Testing a 2-RDM bound against second-order perturbation theory: 8 electrons in 6 orbitals of V(CN)(CO)₃ with its V–C2 bond stretched to 3.00 Å

V(CN)(CO)₃, tetrahedral at the metal, with its V–C2 bond stretched from 2.00 to 3.00 Å. Bond lengths in Å: C6–O7 1.15. We keep 8 electrons in 6 localized RHF/6-31G orbitals, and freeze the other 70. Filled in the mean field: 1 = π(C6–O7), 2 = sp(C2), 3 = d(V), 4 = d′(V). Empty: 5 = π*(C6–O7), 6 = sd(V).

H = Σ h_pq E_pq + ½ Σ (pq|rs)(E_pq E_rs − δ_qr E_ps), where E_pq = a_p†a_q + b_p†b_q, and a and b annihilate up and down electrons. Our bounds are for this finite model, defined by these rounded integrals, with h_pq = h_qp, (pq|rs) = (qp|rs) = (rs|pq) and all others zero. Repulsion integrals under 2 were replaced by their mean field. All energies are in millihartree.
h11 = −2367, h22 = −2073, h33 = −2704, h44 = −2690, h55 = −2113, h66 = −2347, h13 = 12, h14 = −9, h15 = −66, h24 = −3, h26 = −72, h34 = 12, h35 = −143, h36 = 5, h45 = 83, h46 = 8
(11|11) = 639, (11|22) = 124, (11|33) = 202, (11|44) = 194, (11|55) = 496, (11|66) = 177, (22|22) = 565, (22|33) = 202, (22|44) = 202, (22|55) = 148, (22|66) = 256, (33|33) = 527, (33|44) = 487, (33|55) = 289, (33|66) = 419, (44|44) = 527, (44|55) = 275, (44|66) = 419, (55|55) = 532, (55|66) = 242, (66|66) = 396
(13|13) = 6, (14|14) = 2, (15|15) = 136, (26|26) = 33, (34|34) = 20, (35|35) = 41, (36|36) = 12, (45|45) = 16, (46|46) = 12, (56|56) = 2
(11|13) = 4, (11|14) = −2, (11|15) = −122, (11|24) = 2, (11|26) = 8, (11|34) = −8, (11|35) = −62, (11|36) = −2, (11|45) = 36, (11|46) = −4, (22|13) = 2, (22|15) = 14, (22|26) = −80, (22|35) = 16, (22|45) = −9, (33|13) = 9, (33|14) = −4, (33|15) = 45, (33|26) = 34, (33|35) = 77, (33|36) = −3, (33|45) = −39, (44|13) = 9, (44|14) = −6, (44|15) = 42, (44|26) = 34, (44|35) = 70, (44|36) = 3, (44|45) = −46, (55|13) = −17, (55|14) = 10, (55|15) = 21, (55|24) = 2, (55|26) = 15, (55|34) = −12, (55|35) = −55, (55|36) = −3, (55|45) = 32, (55|46) = −6, (66|13) = 7, (66|14) = −4, (66|15) = 34, (66|26) = 19, (66|35) = 57, (66|45) = −33
(13|14) = −3, (13|15) = −21, (13|35) = 10, (13|45) = −5, (14|15) = 12, (14|35) = −5, (14|45) = 4, (15|26) = 3, (15|34) = −3, (15|35) = −3, (26|35) = 6, (26|45) = −4, (34|45) = 4, (34|46) = 3, (35|45) = −22, (36|56) = 3, (46|56) = −2

To see why a bound on the energy E of the lowest singlet is loose, we weaken the correlation. Let F = Σ ε_p n_p, where ε is the diagonal of the Fock matrix, and replace H by F + λ(H − F). Does the bound get the energy right to second order in λ, and which conditions make it do so? The variational 2-RDM (two-electron reduced density matrix) lower bound, or bootstrap, is a semidefinite program. Its unknowns are the one- and two-body moments (expectation values), and it minimizes ⟨H⟩ under conditions that the true state meets. The moments that it finds, the minimizer, need not be those of any state. They can be taken real, and averaged over spin rotations. We start with the sum rules ⟨N⟩ = 8, ⟨E_pq N⟩ = 8⟨E_pq⟩ and ⟨S²⟩ = 0, and with ⟨O†O⟩ ≥ 0 for every O that removes two electrons (the P condition), adds two (Q) or moves one (G). At each step we try further conditions, shortlist them by their results, and from that list keep the cheapest that gains at least nine tenths as much as the best, as λ → 0 when we aim at weak coupling and otherwise at λ = 1.

For orbital 1, say, α1 = a1†a1, β1 = b1†b1, α1′ = 1 − α1, n1 = E11, m1 = 2 − n1, S1 is its spin, and z1 and d1 project on zero and double occupation. A configuration lists the number of electrons in each orbital. The upper bound comes from a trial state, here the lowest singlet eigenvector, at −11844.740. Its main configurations, with their weights rounded down, are 222200 97.5%, 022220 1.6%, 122210 0.17%, 220220 0.14%, 221120 0.08%, 222002 0.08%. Numbers are computed in floating point unless they are called proved. Proved bounds are rounded outwards. Unproved energies and gains can be off by 1 in their last digit, as we round them so that they add up. Working uses the printed numbers, an expectation value given without working uses the unrounded moments, and a 0 may be a small number rounded.

The ε_p = h_pp + Σ_i [2(pp|ii) − (pi|pi)], summed over filled i, are −696, −452, −421, −419, 110 and 138. The mean-field determinant has ⟨H⟩ = −11822.
Second-order perturbation theory lowers the energy by λ² times the sum over excitations of a squared matrix element divided by the rise in F. That is 136²/1612 ≈ 11.47 for 11→55, 41²/1062 ≈ 1.58 for 33→55, 33²/1180 ≈ 0.92 for 22→66, 2·22²/1060 ≈ 0.91 for 34→55, 16²/1058 ≈ 0.24 for 44→55, 12²/1114 ≈ 0.13 for 44→66, 12²/1118 ≈ 0.13 for 33→66, 4·6²/1121 ≈ 0.13 for 23→56 and 0.11 for the rest, which add up to 15.62.

At λ = 1, ½ and ¼, the lowest singlet's energy less the determinant's, divided by λ², is −22.740, −18.185 and −16.749. The gaps that P, Q and G leave, divided by λ², are 1.313, 0.331 and 0.184. Their limit as λ → 0 comes from another semidefinite program, for the first- and second-order changes in the moments, and is 0.080. It isn't zero, so P, Q and G get even the second-order energy wrong.

Step 1. We aim at weak coupling, and look at λ = ¼, with the lowest eigenvector there as the trial state. We show a few of the moments, rounded, in units of 10⁻⁶. We mostly pick ones that differ a lot from the trial state's, or that a test below depends on.
moment | meaning | trial state | minimizer
m2m3 | holes in sp(C2) times holes in d(V) | 9 | 152
m2n5 | holes in sp(C2) times electrons in π*(C6–O7) | 15 | 201
m2n6 | holes in sp(C2) times electrons in sd(V) | 211 | 249
m3n6 | holes in d(V) times electrons in sd(V) | 50 | 217
n5n6 | electrons in π*(C6–O7) times electrons in sd(V) | 15 | 269
E62² | a pair from sp(C2) to sd(V) | −13993 | −15125
E63² | a pair from d(V) to sd(V) | −6365 | −7952
Against the trial state, the minimizer changes the terms of H that move no electrons by +0.012. Among the others, it saves most on moving a pair from sp(C2) to sd(V) (−0.009), then a pair from d(V) to sd(V) (−0.005), then two electrons from sp(C2) and d(V) to π*(C6–O7) and sd(V) (−0.003).
With K = n5 + n6 electrons excited, ⟨K(K − 1)⟩/⟨K⟩ would be 1 for double excitations alone. It is 1.00 in the trial state and 1.32 in the minimizer, whose excitations come in larger bunches.

To leading order, a double excitation's probability is the square of its amplitude, the moment that moves two electrons from given filled to given empty spin orbitals. So the sum of those squares, divided by half the number of excited electrons, should be at most 1 to that order. It is 0.997 in the trial state and 1.007 in the minimizer, which gets more amplitude than it pays for in excited electrons.

To find the numbered tests, we scan thousands of simple inequalities at the minimizer, and pick a few that it breaks, favouring short ones with a large estimated gain.

Erdahl's T2 condition is ⟨O†O + OO†⟩ ≥ 0 for any sum O of products of a creator followed by two annihilators. The three-body terms cancel.
(1) This tests the amplitude for moving two electrons from sp(C2) and π*(C6–O7) to d(V) and sd(V) with the T2 operators u = b5†a2a5, v = b5†a3a6 and w = b6†a2a6, writing (u,v) for ⟨u†v + vu†⟩.
(u,u) = ⟨α2α5β5′ + α2′α5′β5⟩ = ⟨½ n5 − d5 + ⅔ S2·S5⟩ = ½(1395) − 695 + ⅔(−1) ≈ 1.8
(v,v) = ⟨α3β5′α6 + α3′β5α6′⟩ = ⟨½ n6 + ¼ m3n5 − ¼ m3n6 − ¼ n5n6 + ⅓ S3·S5 + ⅓ S3·S6 + ⅓ S5·S6⟩ = ½(190) + ¼(533) − ¼(217) − ¼(269) + ⅓(−1) + ⅓(−1) + ⅓(0) ≈ 106
(w,w) = ⟨α2α6β6′ + α2′α6′β6⟩ = ⟨½ n6 − d6 + ⅔ S2·S6⟩ = ½(190) − 86 + ⅔(−13) ≈ 0.3
(u,v) = ⟨a3†a6†a5a2⟩ = ⟨⅙ E32E65 − ⅙ E62E35⟩ = ⅙(−69) − ⅙(142) ≈ −35
(u,w) = ⟨−a5†b6†b5a6⟩ = ⟨⅔ S5·S6⟩ = ⅔(0) = 0
(v,w) = ⟨−a3†b6†b5a2⟩ = ⟨−⅓ E32E65 − ⅙ E62E35⟩ = −⅓(−69) − ⅙(142) ≈ −0.7
For O = 3u + v + w, (O,O) = 9(1.8) + 106 + 0.3 + 6(−35) + 6(0) + 2(−0.7) ≈ −89, which is impossible. The trial state gives 78. Mixing in 89/167 ≈ 53% of the trial state would repair it, so alone it can close at most that much of the gap.

T1 is like T2, but for products of three annihilators.
(2) This tests the amplitude for moving a pair from π(C6–O7) to d(V) with the T1 operators u = a3b3a6, v = a2b2a6 and w = a1b1a6.
(u,u) = ⟨α3β3α6 + α3′β3′α6′⟩ = ⟨½ n6 + z3 − ½ m3n6⟩ = ½(190) + 110 − ½(217) = 96.5
(v,v) = ⟨α2β2α6 + α2′β2′α6′⟩ = ⟨½ n6 + z2 − ½ m2n6⟩ = ½(190) + 57 − ½(249) = 27.5
(w,w) = ⟨α1β1α6 + α1′β1′α6′⟩ = ⟨½ n6 + z1 − ½ m1n6⟩ = ½(190) + 532 − ½(69) = 592.5
(u,v) = ⟨a3†b3†b2a2⟩ = ⟨½ E32²⟩ = ½(55) = 27.5
(u,w) = ⟨a3†b3†b1a1⟩ = ⟨½ E31²⟩ = ½(444) = 222
(v,w) = ⟨a2†b2†b1a1⟩ = ⟨½ E21²⟩ = ½(−20) = −10
For O = 8u − 7v − 3w, (O,O) = 64(96.5) + 49(27.5) + 9(592.5) − 112(27.5) − 48(222) + 42(−10) = −1300, which is impossible. The trial state gives 3237.

T2′ extends T2 by letting each of its two squares add its own single annihilators, on any of the same orbitals, to O. Braces limit O to some orbitals. Three sets in braces give the orbitals for each of O's three factors. Doublet or quartet limits O to that spin.
A condition's cost is its number of Lagrange multipliers: one for an equation or inequality, and r(r + 1)/2 for each spin block with r rows, which makes 2034 for P, Q and G.
Several candidates are chosen in advance, with each factor on all the filled or all the empty orbitals. They include two blocks of T2′ that we already expect, together, to get the second order right. To search for good orbitals for another condition, we estimate the gains of many choices at the λ that we look at, solve with up to three of the most promising, and list the best at that λ. Other candidates may just take the orbitals of a numbered test. In all we solve with 16 conditions, and list 12.
condition | cost | gap/λ² at 1 | at ½ | at ¼ | as λ → 0
(1) alone | 1 | 1.313 | 0.322 | 0.149 | 0.080
T1 on {6}{1,2,3}{1,2,3} | 51 | 1.313 | 0.327 | 0.174 | 0.080
T2 on {1,2,3,4}†{5,6}{5,6} | 146 | 1.313 | 0.331 | 0.184 | 0.080
T1 on {1,3,4,5} | 220 | 0.648 | 0.272 | 0.147 | 0.046
T2′ on {3,5}†{2,6}{3,5} | 336 | 1.152 | 0.240 | 0.105 | 0.060
T2 on {3,5}†{2,6}{3,4,5} | 378 | 1.102 | 0.209 | 0.089 | 0.049
T2′ on {1,2,3,4}†{5,6}{5,6} | 416 | 1.312 | 0.282 | 0.118 | 0.000
T1 on {1,2,3,4}{1,2,3,4}{5,6} | 606 | 1.259 | 0.276 | 0.143 | 0.080
T2 on {5,6}†{1,2,3,4}{5,6} | 664 | 1.313 | 0.303 | 0.101 | 0.050
T2′ on {5,6}†{1,2,3,4}{1,2,3,4} | 1068 | 1.312 | 0.287 | 0.121 | 0.000
T2′ on {1,2,3,4}†{5,6}{5,6} plus T2′ on {5,6}†{1,2,3,4}{1,2,3,4} | 1484 | 1.312 | 0.277 | 0.115 | 0.000
doublet T1 | 2485 | 0.323 | 0.058 | 0.017 | 0.002
The cheapest that gets the second order right, to these digits, is T2′ on {1,2,3,4}†{5,6}{5,6}. We keep T2′ on {1,2,3,4}†{5,6}{5,6}.

Step 2. We aim at full strength, and look at λ = 1. The unit is now 10⁻⁴.
moment | meaning | trial state | minimizer
m1m3 | holes in π(C6–O7) times holes in d(V) | 1 | 105
m1n6 | holes in π(C6–O7) times electrons in sd(V) | 3 | 152
m3n5 | holes in d(V) times electrons in π*(C6–O7) | 83 | 200
n5n6 | electrons in π*(C6–O7) times electrons in sd(V) | 10 | 211
E53 | an electron from d(V) to π*(C6–O7) | −124 | −208
Against the trial state, the minimizer changes the terms of H that move no electrons by +2.73. Among the others, it saves most on moving an electron from d(V) to π*(C6–O7) (−1.07), then a pair from d(V) to π*(C6–O7) (−0.64), then a pair from sp(C2) to sd(V) (−0.54).
⟨K(K − 1)⟩/⟨K⟩ is 1.62, against 0.97 in the trial state.

(3) This tests the amplitude for moving a pair from π(C6–O7) to π*(C6–O7) with the T1 operators u = a3a5b5, v = a3a6b6 and w = a1b1a3.
(u,u) = ⟨α3α5β5 + α3′α5′β5′⟩ = ⟨½ m3 + d5 − ½ m3n5⟩ = ½(116) + 209 − ½(200) = 167
(v,v) = ⟨α3α6β6 + α3′α6′β6′⟩ = ⟨½ m3 + d6 − ½ m3n6⟩ = ½(116) + 59 − ½(165) = 34.5
(w,w) = ⟨α1β1α3 + α1′β1′α3′⟩ = ⟨1 − m1 − ½ m3 + z1 + ½ m1m3⟩ = 10000 − 379 − ½(116) + 174 + ½(105) = 9789.5
(u,v) = ⟨a6†b6†b5a5⟩ = ⟨½ E65²⟩ = ½(52) = 26
(u,w) = ⟨a5†b5†b1a1⟩ = ⟨½ E51²⟩ = ½(−2598) = −1299
(v,w) = ⟨a6†b6†b1a1⟩ = ⟨½ E61²⟩ = ½(128) = 64
For O = 7u − 4v + w, (O,O) = 49(167) + 16(34.5) + 9789.5 − 56(26) + 14(−1299) − 8(64) = −1629.5, which is impossible. The trial state gives 567. So alone it can close at most 1629.5/2196.5 ≈ 74% of the gap.

(4) This tests the amplitude for moving a pair from π(C6–O7) to π*(C6–O7) with the T2 operators u = E31a1, v = E35a5 and w = n5a3.
(u,u) = ⟨½ m3 + z1 − ½ m1m3⟩ = ½(116) + 174 − ½(105) = 179.5
(v,v) = ⟨1 − ½ m3 − n5 + d5 + ½ m3n5⟩ = 10000 − ½(116) − 446 + 209 + ½(200) = 9805
(w,w) = ⟨n5 + 2 d5⟩ = 446 + 2(209) = 864
(u,v) = ⟨½ E51²⟩ = ½(−2598) = −1299
(u,w) = 0
(v,w) = ⟨−E53²⟩ = 910
For O = 7u + v − w, (O,O) = 49(179.5) + 9805 + 864 + 14(−1299) − 14(0) − 2(910) = −541.5, which is impossible. The trial state gives 876. So alone it can close at most 541.5/1417.5 ≈ 38% of the gap.

We can ask that a few orbitals have a positive reduced density matrix, with only the electron numbers and spins that the other orbitals can complete. Its higher moments are new unknowns, shared with any other condition on those orbitals.
We solve with 10 conditions, and list 7.
condition | cost | gap/λ² at 1 | at ½ | at ¼ | as λ → 0
(3) alone | 1 | 1.170 | 0.282 | 0.118 | 0.000
(4) alone | 1 | 1.286 | 0.282 | 0.118 | 0.000
quartet T2 on {1,3,4,5} | 300 | 0.750 | 0.233 | 0.103 | 0.000
density matrices of {1,3,5}, {1,5,6}, {2,3,5} and {3,5,6} | 364 | 0.654 | 0.115 | 0.034 | 0.000
density matrix of {3,4,5,6} | 507 | 0.333 | 0.047 | 0.011 | 0.000
T2 on {5,6}†{1,2,3,4}{5,6} | 664 | 1.312 | 0.272 | 0.090 | 0.000
T2′ on {5,6}†{1,2,3,4}{1,2,3,4} | 1068 | 1.312 | 0.277 | 0.115 | 0.000
We keep the density matrix of {3,4,5,6}.

Step 3. We aim at full strength, and look at λ = 1.
moment | meaning | trial state | minimizer
n6 | electrons in sd(V) | 63 | 80
m1n6 | holes in π(C6–O7) times electrons in sd(V) | 3 | 18
n5n6 | electrons in π*(C6–O7) times electrons in sd(V) | 10 | 34
E53 | an electron from d(V) to π*(C6–O7) | −124 | −143
E62² | a pair from sp(C2) to sd(V) | −591 | −662
Against the trial state, the minimizer changes the terms of H that move no electrons by +0.86. Among the others, it saves most on moving a pair from sp(C2) to sd(V) (−0.23), then an electron from d(V) to π*(C6–O7) (−0.22), then a pair from π(C6–O7) to π*(C6–O7) (−0.16).

We solve with 7 conditions, and list 4.
condition | cost | gap/λ² at 1 | at ½ | at ¼ | as λ → 0
T2 on {1,3,5} | 423 | 0.332 | 0.047 | 0.011 | 0.000
density matrix of {1,3,4,5} | 507 | 0.165 | 0.035 | 0.010 | 0.000
T1 on {1,2,3,4}{1,2,3,4}{5,6} | 606 | 0.333 | 0.047 | 0.011 | 0.000
T2 on {5,6}†{1,2,3,4}{5,6} | 664 | 0.333 | 0.047 | 0.011 | 0.000
We keep the density matrix of {1,3,4,5}.

Step 4. We aim at full strength, and look at λ = 1. The unit is now 10⁻⁵.
moment | meaning | trial state | minimizer
m2 | holes in sp(C2) | 272 | 326
m2n5 | holes in sp(C2) times electrons in π*(C6–O7) | 88 | 188
n5n6 | electrons in π*(C6–O7) times electrons in sd(V) | 105 | 206
E62² | a pair from sp(C2) to sd(V) | −5911 | −6488
E62E53 | electrons from sp(C2) to sd(V) and from d(V) to π*(C6–O7) | −4111 | −4783
Against the trial state, the minimizer changes the terms of H that move no electrons by +0.305. Among the others, it saves most on moving a pair from sp(C2) to sd(V) (−0.190), then two electrons from sp(C2) and d(V) to π*(C6–O7) and sd(V) (−0.081), then an electron from d(V) to π*(C6–O7) (−0.072).

We solve with 6 conditions, and list 5.
condition | cost | gap/λ² at 1 | at ½ | at ¼ | as λ → 0
T1 on {1,2,3,4}{5,6}{5,6} | 146 | 0.165 | 0.035 | 0.010 | 0.000
density matrix of {2,3,5,6} | 507 | 0.045 | 0.007 | 0.002 | 0.000
T2′ on {5,6}†{1,2,3,4}{1,2,3,4} | 1068 | 0.165 | 0.035 | 0.010 | 0.000
doublet T1 | 2485 | 0.117 | 0.017 | 0.003 | 0.000
all of T1 | 2695 | 0.117 | 0.017 | 0.003 | 0.000
We keep the density matrix of {2,3,5,6}.

At λ = 1 the gap is now 0.045, and the error in the second-order energy has gone from 0.080 to 0.000. Leaving out each addition in turn would lose 0.000, 0.025, 0.210 and 0.120 at λ = 1. For comparison, P, Q and G would leave 0.323 with all of T1 at a cost of 2695, or 0.003 with all of T2′ at a cost of 30201.

For the conditions that we kept, the Lagrange multipliers write H as a constant plus terms with nonnegative expectation values (a sum-of-squares certificate, too long to print). Rounding them and the trial state, checking in exact arithmetic and rounding the result outwards proves −11844.786 ≤ E ≤ −11844.739.
Evaluating the certificate in the trial state shows where the remaining gap is, rounded so as to add up: 0.007 in Q, 0.018 in G, 0.006 in the density matrix of {3,4,5,6}, 0.003 in the density matrix of {1,3,4,5} and 0.011 in the density matrix of {2,3,5,6}. The other conditions have under 0.001 each.